Choosing N-representability conditions beyond P, Q and G: 8 electrons in 8 orbitals of acetylene beside the methyl cation, 3.40 Å apart

Acetylene beside the methyl cation, stacked in parallel 3.40 Å apart (atoms 1 to 4 are the first one's). Its heavy atoms lie in the yz plane. Bond lengths in Å: C1–C2 1.19; C1–H3, C2–H4 1.05. We keep 8 electrons in 8 localized RHF/cc-pVDZ orbitals, and freeze the other 14. Filled in the mean field: 1 = σ(C1–H3), 2 = σ(C2–H4), 3 = π(C1–C2), 4 = π′(C1–C2). Empty: 5 = pz(C5), 6 = π*(C1–C2), 7 = σ*(C1–H3), 8 = σ*(C2–H4).

H = Σ h_pq E_pq + ½ Σ (pq|rs)(E_pq E_rs − δ_qr E_ps), where E_pq = a_p†a_q + b_p†b_q, and a and b annihilate up and down electrons. Our bounds are for this finite model, defined by these rounded integrals, with h_pq = h_qp, (pq|rs) = (qp|rs) = (rs|pq) and all others zero. Repulsion integrals under 4 were replaced by their mean field. All energies are in millihartree.
h11 = −3504, h22 = −3504, h33 = −3312, h44 = −3366, h55 = −1526, h66 = −3134, h77 = −2474, h88 = −2474, h12 = 28, h13 = −4, h15 = 6, h17 = −378, h18 = −17, h23 = −4, h25 = 6, h27 = −17, h28 = −378, h35 = −282, h78 = −43
(11|11) = 715, (11|22) = 213, (11|33) = 369, (11|44) = 378, (11|55) = 156, (11|66) = 415, (11|77) = 666, (11|88) = 206, (22|22) = 715, (22|33) = 369, (22|44) = 378, (22|55) = 156, (22|66) = 415, (22|77) = 206, (22|88) = 666, (33|33) = 459, (33|44) = 431, (33|55) = 183, (33|66) = 438, (33|77) = 355, (33|88) = 355, (44|44) = 482, (44|55) = 164, (44|66) = 485, (44|77) = 363, (44|88) = 363, (55|55) = 592, (55|66) = 163, (55|77) = 151, (55|88) = 151, (66|66) = 517, (66|77) = 396, (66|88) = 396, (77|77) = 682, (77|88) = 198, (88|88) = 682
(13|13) = 19, (14|14) = 19, (16|16) = 35, (17|17) = 155, (23|23) = 19, (24|24) = 19, (26|26) = 35, (28|28) = 155, (34|34) = 19, (35|35) = 16, (36|36) = 13, (37|37) = 11, (38|38) = 11, (46|46) = 135, (47|47) = 12, (48|48) = 12, (67|67) = 22, (68|68) = 22
(11|13) = 5, (11|15) = −6, (11|17) = 22, (11|18) = 12, (11|27) = −6, (11|28) = 34, (11|35) = 36, (11|46) = 125, (22|17) = 34, (22|18) = −6, (22|23) = 5, (22|25) = −6, (22|27) = 12, (22|28) = 22, (22|35) = 36, (22|46) = −125, (33|17) = 77, (33|18) = 4, (33|27) = 4, (33|28) = 77, (33|35) = 46, (33|78) = 5, (44|17) = 80, (44|18) = 4, (44|27) = 4, (44|28) = 80, (44|35) = 45, (44|78) = 6, (55|13) = −7, (55|17) = 9, (55|23) = −7, (55|28) = 9, (55|35) = −57, (66|17) = 92, (66|18) = 4, (66|27) = 4, (66|28) = 92, (66|35) = 47, (66|78) = 5, (77|13) = 5, (77|15) = −5, (77|17) = −16, (77|18) = 12, (77|27) = −6, (77|28) = 32, (77|35) = 35, (77|46) = 119, (88|17) = 32, (88|18) = −6, (88|23) = 5, (88|25) = −5, (88|27) = 12, (88|28) = −16, (88|35) = 35, (88|46) = −119
(13|37) = 12, (14|16) = 24, (14|47) = 13, (14|67) = 18, (16|26) = −8, (16|47) = 17, (16|67) = 25, (16|68) = −4, (17|28) = 10, (17|35) = 12, (17|46) = 36, (17|78) = 5, (18|46) = 4, (23|38) = 12, (24|26) = −24, (24|48) = 13, (24|68) = −18, (26|48) = −17, (26|67) = −4, (26|68) = 25, (27|46) = −4, (28|35) = 12, (28|46) = −36, (28|78) = 5, (47|67) = 16, (48|68) = −16

How cheaply can we bound the energy E of the lowest singlet to within 0.7? The variational 2-RDM (two-electron reduced density matrix) lower bound, or bootstrap, is a semidefinite program. Its unknowns are the one- and two-body moments (expectation values), and it minimizes ⟨H⟩ under conditions that the true state meets. The moments that it finds, the minimizer, need not be those of any state. They can be taken real, and averaged over spin rotations and the changes of orbitals' signs that leave H unchanged. We start with the sum rules ⟨N⟩ = 8, ⟨E_pq N⟩ = 8⟨E_pq⟩ and ⟨S²⟩ = 0, and with ⟨O†O⟩ ≥ 0 for every O that removes two electrons (the P condition), adds two (Q) or moves one (G). At each step we try further conditions, going on to larger ones, up to a limit, if none gains much. We shortlist them by their results, and from that list keep the cheapest that meets the target, or else the cheapest that gains at least three quarters as much as the best.

For orbital 1, say, α1 = a1†a1, β1 = b1†b1, α1′ = 1 − α1, n1 = E11, m1 = 2 − n1, S1 is its spin, and z1 and s1 project on zero and single occupation. A configuration lists the number of electrons in each orbital. The upper bound comes from a trial state, here the lowest singlet eigenvector, at −16694.20. Its main configurations, with their weights rounded down, are 22220000 95.5%, 22200200 2.6%, 02220020 0.60%, 20220002 0.60%, 12210110 0.17%, 21210101 0.17%. Numbers are computed in floating point unless they are called proved. Proved bounds are rounded outwards. Unproved energies and gains can be off by 1 in their last digit, as we round them so that they add up. Working uses the printed numbers, an expectation value given without working uses the unrounded moments, and a 0 may be a small number rounded.

Step 1. P, Q and G give −16699.60, which leaves a gap of 5.40. We show a few of the moments, rounded, in units of 10⁻⁴. We mostly pick ones that differ a lot from the trial state's, or that a test below depends on.
moment | meaning | trial state | minimizer
z1 | σ(C1–H3) empty | 66 | 82
z2 | σ(C2–H4) empty | 66 | 82
m1m2 | holes in σ(C1–H3) times holes in σ(C2–H4) | 4 | 188
m1n8 | holes in σ(C1–H3) times electrons in σ*(C2–H4) | 3 | 174
S1·S2 | spin correlation of σ(C1–H3) and σ(C2–H4) | 0 | 7
S1·S8 | spin correlation of σ(C1–H3) and σ*(C2–H4) | 0 | −6
E71² | a pair from σ(C1–H3) to σ*(C1–H3) | −1585 | −1704
Against the trial state, the minimizer changes the terms of H that move no electrons by +6.4. Among the others, it saves most on moving a pair from σ(C1–H3) to σ*(C1–H3) (−1.8), then a pair from σ(C2–H4) to σ*(C2–H4) (−1.8), then a pair from π′(C1–C2) to π*(C1–C2) (−1.5).
With K = n5 + n6 + n7 + n8 electrons excited, ⟨K(K − 1)⟩/⟨K⟩ would be 1 for double excitations alone. It is 1.04 in the trial state and 1.85 in the minimizer, whose excitations come in larger bunches.

To find the numbered tests, we scan thousands of simple inequalities at the minimizer, and pick a few that it breaks, favouring short ones with a large estimated gain. For contrast, we sometimes add one that it meets.

(1) An orbital that is empty or doubly occupied acts as a spin ½ (Anderson's pseudospin), which adding a pair flips. W = ¼[(n1 − 1)(n2 − 1) + (E12² + E21²)] is a product of the pseudospins of σ(C1–H3) and σ(C2–H4). It is ¼ or −¾ if neither is singly occupied, and otherwise 0. So W ≤ ¼(1 − s2).
⟨¼(1 − s2) − W⟩ = ⟨¼ m1 + ½ z2 − ¼ m1m2 − ½ E21²⟩ = ¼(174) + ½(82) − ¼(188) − ½(9) = 33, so it holds. The trial state gives 68.

(2) The spin of σ(C1–H3) can't pair fully with π′(C1–C2), σ*(C1–H3) and σ*(C2–H4) at once. They have spin j ≤ 3/2, and its product with a spin ½ is at least −(j + 1)/2. So S1·(S4 + S7 + S8) ≥ −(5/4) s1.
⟨(5/4) s1 + S1·S4 + S1·S7 + S1·S8⟩ = (5/4)(9) + (−11) + (−6) + (−6) = −11.75, which is impossible. The trial state gives 9.6. Mixing in 11.75/21.35 ≈ 55% of the trial state would repair it, so alone it can close at most that much of the gap.

(3) The spin of σ(C1–H3) can couple to σ(C2–H4) only while that holds one electron, and S1·S2 is −¾ in a singlet and ¼ in a triplet. So S1·S2 ≤ ¼ s2.
⟨¼ s2 − S1·S2⟩ = ¼(9) − 7 = −4.75, which is impossible. The trial state gives 6.1.

Erdahl's T1 condition is ⟨O†O + OO†⟩ ≥ 0 for any sum O of products of three annihilators. The three-body terms cancel. T2 is like T1, but for products of a creator followed by two annihilators. Braces limit O to some orbitals. Three sets in braces give the orbitals for each of O's three factors. Doublet or quartet limits O to that spin. We can ask that a few orbitals have a positive reduced density matrix, with only the electron numbers and spins that the other orbitals can complete. Its higher moments are new unknowns, shared with any other condition on those orbitals.
A condition's cost is its number of Lagrange multipliers: one for an equation or inequality, and r(r + 1)/2 for each spin block with r rows, which makes 6304 for P, Q and G. Its least eigenvalue is that of its matrix at the current minimizer, in the moments' units, with a row for each distinct product of operators. Its gain is the rise in the bound when we add it and solve again. A density matrix has a row for each allowed state. Higher moments are chosen to make the least eigenvalue as large as possible, even where kept conditions share them.
To search for good orbitals for a type of condition, we estimate the gains of many choices, solve with up to three of the most promising, and list the best. Other candidates may just take the orbitals of a numbered test. In all we solve with 14 conditions, and list 9.
condition | cost | least eigenvalue | gain
(2) alone | 1 | – | 0.08
density matrix of {1,2} | 15 | −3.2 | 0.06
(3) for every choice of orbitals | 56 | – | 0.15
T1 on {1,4}{6,7}{1,2,4,7} | 289 | −25 | 1.38
T2 on {1,4,7}†{1,7}{1,4,6} | 681 | −30 | 1.32
T1 on {1,3,4,6,7} | 875 | −28 | 1.76
doublet T2 on {1,4,7}†{1,4,6}{4,6,7} | 903 | −32 | 1.26
density matrix of {1,4,7,8} | 945 | −0.87 | 0.87
density matrix of {1,4,6,7} | 945 | −0.71 | 1.93
We keep T1 on {1,3,4,6,7}, and the gap falls to 3.64.

Step 2.
moment | meaning | trial state | minimizer
m1m2 | holes in σ(C1–H3) times holes in σ(C2–H4) | 4 | 146
m1n8 | holes in σ(C1–H3) times electrons in σ*(C2–H4) | 3 | 145
m2n6 | holes in σ(C2–H4) times electrons in π*(C1–C2) | 39 | 134
m2n8 | holes in σ(C2–H4) times electrons in σ*(C2–H4) | 276 | 335
E82² | a pair from σ(C2–H4) to σ*(C2–H4) | −1585 | −1699
⟨K(K − 1)⟩/⟨K⟩ is 1.69, against 1.04 in the trial state.

(4) This tests the amplitude for moving two electrons from σ(C2–H4) and π*(C1–C2) to π′(C1–C2) and σ*(C2–H4) with the T1 operators u = a2b6a8, v = a2a6b8 and w = a4a8b8, writing (u,v) for ⟨u†v + vu†⟩.
(u,u) = ⟨α2β6α8 + α2′β6′α8′⟩ = ⟨α2′ − α2′β6 − α2′α8 + β6α8⟩ = 88 − 36 − 85 + 28 = −5, which is already impossible
(v,v) = ⟨α2α6β8 + α2′α6′β8′⟩ = ⟨α2′ − α2′α6 − α2′β8 + α6β8⟩ = 88 − 31 − 82 + 28 = 3
(w,w) = ⟨α4α8β8 + α4′α8′β8′⟩ = ⟨α4′ − α4′α8 − α4′β8 + α8β8⟩ = 307 − 17 − 17 + 81 = 354
(u,v) = ⟨−a6†b8†b6a8⟩ = −8
(u,w) = ⟨−a4†b8†b6a2⟩ = −73
(v,w) = ⟨a4†a8†a6a2⟩ = 68
For O = 4u − v + w, (O,O) = 16(−5) + 3 + 354 − 8(−8) + 8(−73) − 2(68) = −379, which is impossible. The trial state gives 62.

(5) X = β6 + β8 − α2′ takes integer values, so X(X − 1) ≥ 0.
⟨½X(X − 1)⟩ = ⟨α2′ − α2′β6 − α2′β8 + β6β8⟩ = 88 − 36 − 82 + 20 = −10, which is impossible. The trial state gives 2.5.

We solve with 12 conditions, and list 8.
condition | cost | least eigenvalue | gain
T1 on {8}{2,4}{6,8} | 24 | −25 | 0.41
density matrix of {2,6,8} | 105 | −0.91 | 0.83
T1 on {4,6}{1,2,4,8}{1,2,6,8} | 573 | −30 | 1.54
doublet T2 on {1,2,4,6,7}†{2,8}{2,4,8} | 820 | −31 | 1.21
T2 on {2,4,8}†{6,8}{1,2,4} | 837 | −25 | 0.97
T1 on {1,2,4,6,8} | 875 | −30 | 2.06
density matrix of {1,4,6,7} | 945 | −0.12 | 0.24
density matrix of {2,4,6,8} | 945 | −0.67 | 1.87
The last addition has cut the gain of the density matrix of {1,4,6,7} from 1.93 to 0.24. We keep T1 on {1,2,4,6,8}, and the gap falls to 1.58.

Step 3.
moment | meaning | trial state | minimizer
z3 | π(C1–C2) empty | 5 | 16
m1m2 | holes in σ(C1–H3) times holes in σ(C2–H4) | 4 | 160
m2n7 | holes in σ(C2–H4) times electrons in σ*(C1–H3) | 3 | 136
S3·S5 | spin correlation of π(C1–C2) and pz(C5) | −5 | −9
E62E84 | electrons from σ(C2–H4) to π*(C1–C2) and from π′(C1–C2) to σ*(C2–H4) | 300 | 407
⟨K(K − 1)⟩/⟨K⟩ is 1.54, against 1.04 in the trial state.

(6) W = 3 S3·S5 + S3·S8 vanishes unless π(C1–C2) has an unpaired electron. If only orbital 5 has one too, W ≥ −9/4, and if only 8 has, W ≥ −¾. If both have, W is 1 in the quartet and −1 ± ½√7 in the doublets. So, rounding down, W ≥ −(19/8) s3.
⟨(19/8) s3 + 3 S3·S5 + S3·S8⟩ = (19/8)(6) + 3(−9) + (−1) = −13.75, which is impossible. The trial state gives 0.9.

(7) The spin of pz(C5) can couple to π(C1–C2) only while that holds one electron. So S3·S5 ≥ −¾ s3.
⟨¾ s3 + S3·S5⟩ = ¾(6) + (−9) = −4.5, which is impossible. The trial state gives 0.

(8) Let T = S3 + S6 + S8, the spin of π(C1–C2), π*(C1–C2) and σ*(C2–H4), and X = s6 − s3 − s8. If just 6 is singly occupied, X = 1 and a spin is left over, so T² ≥ ¾. Otherwise X ≤ 0. So T² ≥ ¾X.
⟨T² − ¾X⟩ = ⟨(3/2) s3 + (3/2) s8 + 2 S3·S6 + 2 S3·S8 + 2 S6·S8⟩ = (3/2)(6) + (3/2)(20) + 2(1) + 2(−1) + 2(−17) = 5, so it holds. The trial state gives 18.2.

We solve with 16 conditions, and list 10.
condition | cost | least eigenvalue | gain
(7) alone | 1 | – | 0.05
(7) for every choice of orbitals | 56 | – | 0.05
density matrix of {3,5,8} | 105 | −0.20 | 0.06
T2 on {1,2,7,8}†{2,8}{4,6} | 664 | −12 | 0.16
T1 on {1,2,6,7,8} | 875 | −14 | 0.16
density matrix of {2,4,6,8} | 945 | −0.09 | 0.19
doublet T2 on {1,2,7,8}†{2,7}{1,2,8} | 990 | −13 | 0.16
T1 on {1,2,4}{6,7,8}{1,2,4,8} | 1023 | −15 | 0.21
T1 on {1,6,8}{2,6,7}{1,2,4,7,8} | 1602 | −16 | 0.32
quartet T2 on {1,2,4,5,6,7,8}†{1,4,6,7}{2,4,6,7} | 2485 | −12 | 0.41
We keep T1 on {1,6,8}{2,6,7}{1,2,4,7,8}, and the gap falls to 1.26.

Step 4.
moment | meaning | trial state | minimizer
z3 | π(C1–C2) empty | 5 | 18
m1m2 | holes in σ(C1–H3) times holes in σ(C2–H4) | 4 | 187
m2n7 | holes in σ(C2–H4) times electrons in σ*(C1–H3) | 3 | 166
S3·S5 | spin correlation of π(C1–C2) and pz(C5) | −5 | −9
E62E84 | electrons from σ(C2–H4) to π*(C1–C2) and from π′(C1–C2) to σ*(C2–H4) | 300 | 360
Against the trial state, the minimizer changes the terms of H that move no electrons by +1.79. Among the others, it saves most on moving two electrons from σ(C2–H4) and π′(C1–C2) to π*(C1–C2) and σ*(C2–H4) (−0.52), then two electrons from σ(C1–H3) and π′(C1–C2) to π*(C1–C2) and σ*(C1–H3) (−0.45), then a pair from σ(C2–H4) to π*(C1–C2) (−0.28).
⟨K(K − 1)⟩/⟨K⟩ is 1.61, against 1.04 in the trial state.

(9) W = 3 S3·S5 + S3·S7 vanishes unless π(C1–C2) has an unpaired electron. If only orbital 5 has one too, W ≥ −9/4, and if only 7 has, W ≥ −¾. If both have, W is 1 in the quartet and −1 ± ½√7 in the doublets. So, rounding down, W ≥ −(19/8) s3.
⟨(19/8) s3 + 3 S3·S5 + S3·S7⟩ = (19/8)(6) + 3(−9) + 0 = −12.75, which is impossible. The trial state gives 0.9.

T2′ extends T2 by letting each of its two squares add its own single annihilators, on any of the same orbitals, to O.
We solve with 18 conditions, and list 11.
condition | cost | least eigenvalue | gain
density matrix of {3,5,7} | 105 | −0.22 | 0.08
(9) for every choice of orbitals | 336 | – | 0.07
doublet T2 on {1,2,5,7,8}†{1,7}{7,8} | 630 | −23 | 0.04
density matrix of {3,5,7,8} | 945 | −0.07 | 0.09
T2 on {1,4,6,7}†{1,4,7}{1,6,7} | 1896 | −2.7 | 0.07
quartet T2 on {1,2,4,5,6,7,8}†{1,4,6,7}{2,4,6,7} | 2485 | −8.5 | 0.18
T1 on {1,2,3,4,6,8} | 2695 | −7.2 | 0.23
T2′ on {3,5,7,8} | 2928 | −3.5 | 0.09
T2 on {2,6,7,8}†{2,4,7,8}{2,6,7,8} | 5098 | −25 | 0.18
T2 on {1,2,6,7,8}†{1,6}{1,2,4,7,8} | 5595 | −14 | 0.35
all of T1 | 15792 | −14 | 0.55
We keep all of T1, and the gap falls to 0.71.

Step 5. The unit is now 10⁻⁵.
moment | meaning | trial state | minimizer
z3 | π(C1–C2) empty | 48 | 119
m1m2 | holes in σ(C1–H3) times holes in σ(C2–H4) | 37 | 1212
m1n8 | holes in σ(C1–H3) times electrons in σ*(C2–H4) | 33 | 1079
S3·S5 | spin correlation of π(C1–C2) and pz(C5) | −54 | −68
E61E74 | electrons from σ(C1–H3) to π*(C1–C2) and from π′(C1–C2) to σ*(C1–H3) | −2999 | −3601
⟨K(K − 1)⟩/⟨K⟩ is 1.35, against 1.04 in the trial state.

(10) The spin of π(C1–C2) can't pair fully with pz(C5) and σ*(C1–H3) at once. They have spin j ≤ 1. So S3·(S5 + S7) ≥ −s3.
⟨s3 + S3·S5 + S3·S7⟩ = 53 + (−68) + (−4) = −19, which is impossible. The trial state gives 18.1.

(11) W = 2 S3·S5 − S3·S6 vanishes unless π(C1–C2) has an unpaired electron. If only orbital 5 has one too, W ≥ −3/2, and if only 6 has, W ≥ −¼. If both have, W is ¼ in the quartet and −¼ ± ½√7 in the doublets. So, rounding down, W ≥ −(13/8) s3.
⟨(13/8) s3 + 2 S3·S5 − S3·S6⟩ = (13/8)(53) + 2(−68) − 23 ≈ −73, which is impossible. The trial state gives 9.1.

condition | cost | least eigenvalue | gain
(11) alone | 1 | – | 0.03
density matrix of {3,5,7} | 105 | −1.3 | 0.03
density matrix of {3,5,6} | 105 | −2.2 | 0.04
(10) for every choice of orbitals | 168 | – | 0.01
T2 on {1,2,6,7,8}†{1,6}{1,2,4,7,8} | 5595 | −45 | 0.12
doublet T2 on {1,2,4,6,7,8}†{2,4,6}{1,4,6,7,8} | 12246 | −49 | 0.24
We keep (11) alone, and the gap falls to 0.68.

These five additions cost 19145, and meet the target. Leaving out each addition in turn would lose 0.00, 0.00, 0.00, 0.55 and 0.03. So T1 on {1,6,8}{2,6,7}{1,2,4,7,8}, the costliest that the target can spare, could now be dropped, which would save 1602 and leave a gap of 0.68. For comparison, P, Q and G would leave 0.71 with all of T1 at a cost of 15792, or 0.05 with all of T2′ at a cost of 164856.

For the conditions that we kept, the Lagrange multipliers write H as a constant plus terms with nonnegative expectation values (a sum-of-squares certificate, too long to print). Rounding them and the trial state, checking in exact arithmetic and rounding the result outwards proves −16694.88 ≤ E ≤ −16694.19.
Evaluating the certificate in the trial state shows where the remaining gap is, rounded so as to add up: 0.03 in P, 0.02 in Q, 0.23 in G and 0.40 in all of T1. The other conditions have under 0.01 each.